Ground-state bootstrap of two capacitively coupled Josephson junctions

Superconducting islands 1 and 2 and the ground, 0, are joined by the junctions 1–0 (area 0.5) and 2–0. A junction of the default area, 1, has capacitance C and Josephson energy 1, in units of e²/2C. A further capacitance 2C joins 1–2. H = 4nᵀc⁻¹n + V, where c is the capacitance matrix in units of C, nⱼ = −i ∂/∂φⱼ counts Cooper pairs, with no cut-off, and
  V = −0.5 cos φ₁ − cos φ₂.
Bound the ground energy E₀ on both sides.

Bounds, including derived ones, are rounded outwards (lower ones down, upper ones up). Gaps and growth factors come from the printed numbers.

Here c = [2.5, −2; −2, 3], so the charging energy is (24n₁² + 32n₁n₂ + 20n₂²)/7. The ground state is invariant under (φ₁, φ₂) → (−φ₁, −φ₂). For an angle θ, write i[H, θ] = 2κm with [θ, m] = i, and V′ = i[m, V]. The stationarity of m sin tθ is the recursion 2κt⟨m cos tθ m⟩ = ⟨V′ sin tθ⟩ − ½κt³⟨cos tθ⟩. For instance, at t = 1:
  θ = φ₁: κ = 24/7, m = (3n₁ + 2n₂)/3, V′ = (3 sin φ₁ + 4 sin φ₂)/6
    ⟨m cos θ m⟩ = (21 − 144⟨cos φ₁⟩ − 21⟨cos 2φ₁⟩ − 28⟨cos(φ₁ + φ₂)⟩ + 28⟨cos(φ₁ − φ₂)⟩)/576
  θ = φ₂: κ = 20/7, m = 0.8n₁ + n₂, V′ = 0.4 sin φ₁ + sin φ₂
    ⟨m cos θ m⟩ = (35 − 100⟨cos φ₂⟩ − 14⟨cos(φ₁ + φ₂)⟩ + 14⟨cos(φ₁ − φ₂)⟩ − 35⟨cos 2φ₂⟩)/400

For a real periodic F, H is the local energy ε = (H exp F)/exp F plus a positive form in the operators ∂ⱼ − ∂ⱼF. Take
  F = 0.12 cos φ₁ + 0.25 cos φ₂
  ∂₁F = −0.12 sin φ₁
  ∂₂F = −0.25 sin φ₂
  ε = (−3989 − 3100 cos φ₁ − 10000 cos φ₂ + 864 cos 2φ₁ + 2400 cos(φ₁ + φ₂) − 2400 cos(φ₁ − φ₂) + 3125 cos 2φ₂)/35000
A sum of squares proves ε ≥ −0.47, so E₀ ≥ −0.47. With more harmonics,
  F = 0.14 cos φ₁ + 0.32 cos φ₂ − 0.01 cos(φ₁ + φ₂) + 0.06 cos(φ₁ − φ₂) − 0.01 cos 2φ₂
  ε = (−6443 − 508 cos φ₁ − 2416 cos φ₂ + 1164 cos 2φ₁ − 192 cos(φ₁ + φ₂) − 20 cos(φ₁ − φ₂) + 1132 cos 2φ₂ − 280 cos(2φ₁ + φ₂) + 336 cos(2φ₁ − φ₂) − 800 cos(φ₁ + 2φ₂) + 608 cos(φ₁ − 2φ₂) − 640 cos 3φ₂ + 19 cos(2φ₁ + 2φ₂) + 108 cos(2φ₁ − 2φ₂) + 36 cos(φ₁ + 3φ₂) − 24 cos(φ₁ − 3φ₂) + 20 cos 4φ₂)/35000
Now ε ≥ −0.306, so E₀ ≥ −0.306.

At level L, an operator O combines products of up to L of V's exponentials, and of up to L − 1 with one nⱼ. Every state has ⟨O†O⟩ ≥ 0, and the ground state is stationary and has ⟨O†[H, O]⟩ ≥ 0 too. The least and greatest ⟨H⟩ that they allow bound E₀, by exactly checked semidefinite duals. The gap is from the lower bound to the best trial energy, relative to the energy gained from V, −E₀ ≈ 0.206.

L | operators | lower, from ⟨O†O⟩ alone | lower | upper | gap | seconds
1 | 7 | −0.371 | −0.251 | none | 0.22 | 0.07
2 | 23 | −0.2114 | −0.20669 | 2.330 | 0.0015 | 0.2
3 | 51 | −0.20650 | −0.206383496 | 0.505 | 3.0×10⁻⁷ | 2

Trial states give E₀ ≤ −0.2026 (a product state) and E₀ ≤ −0.206383434 (all |nⱼ| ≤ 15). The bootstrap's upper bound can't pass about 0.30, the ground energy with n shifted by (0.5, 0), whose commutators are the same. With constraints left out at level 2:

restriction | lower | distance from the best trial energy grows by
no exponential multiplies an nⱼ | −0.2120 | ×18
only multiples of one term's angle | −0.2090 | ×8.5
⟨O†[H, O]⟩ ≥ 0 only at level 1, stationarity kept | −0.2102 | ×12
no new operator uses φ₁ | −0.221 | ×48
no new operator uses φ₂ | −0.228 | ×71

The constraints bound other means too. The last two columns are uncertified.

mean of | certified at level 2, with ⟨H⟩ ≤ the trial energy | an optimum of ⟨O†O⟩ ≥ 0 at level 1 | product state
cos φ₁ | [0.1549, 0.1643] | 0.33 | 0.14
cos φ₂ | [0.3214, 0.3313] | 0.46 | 0.32
n₁² | [0.0138, 0.0164] | 0.036 | 0.010
n₁n₂ | [−0.0049, −0.0031] | −0.022 | 0 within 10⁻⁴
n₂² | [0.0562, 0.0604] | 0.081 | 0.053

O = 0.3 sin φ₁ − sin φ₂ has zero mean, ⟨O[H, O]⟩ ≤ 1.548 and ⟨O²⟩ ≥ 0.499, so E₁ − E₀ ≤ 3.103 (diagonalization gives 1.675). Second-order perturbation theory gives −0.21146, which is provably too low.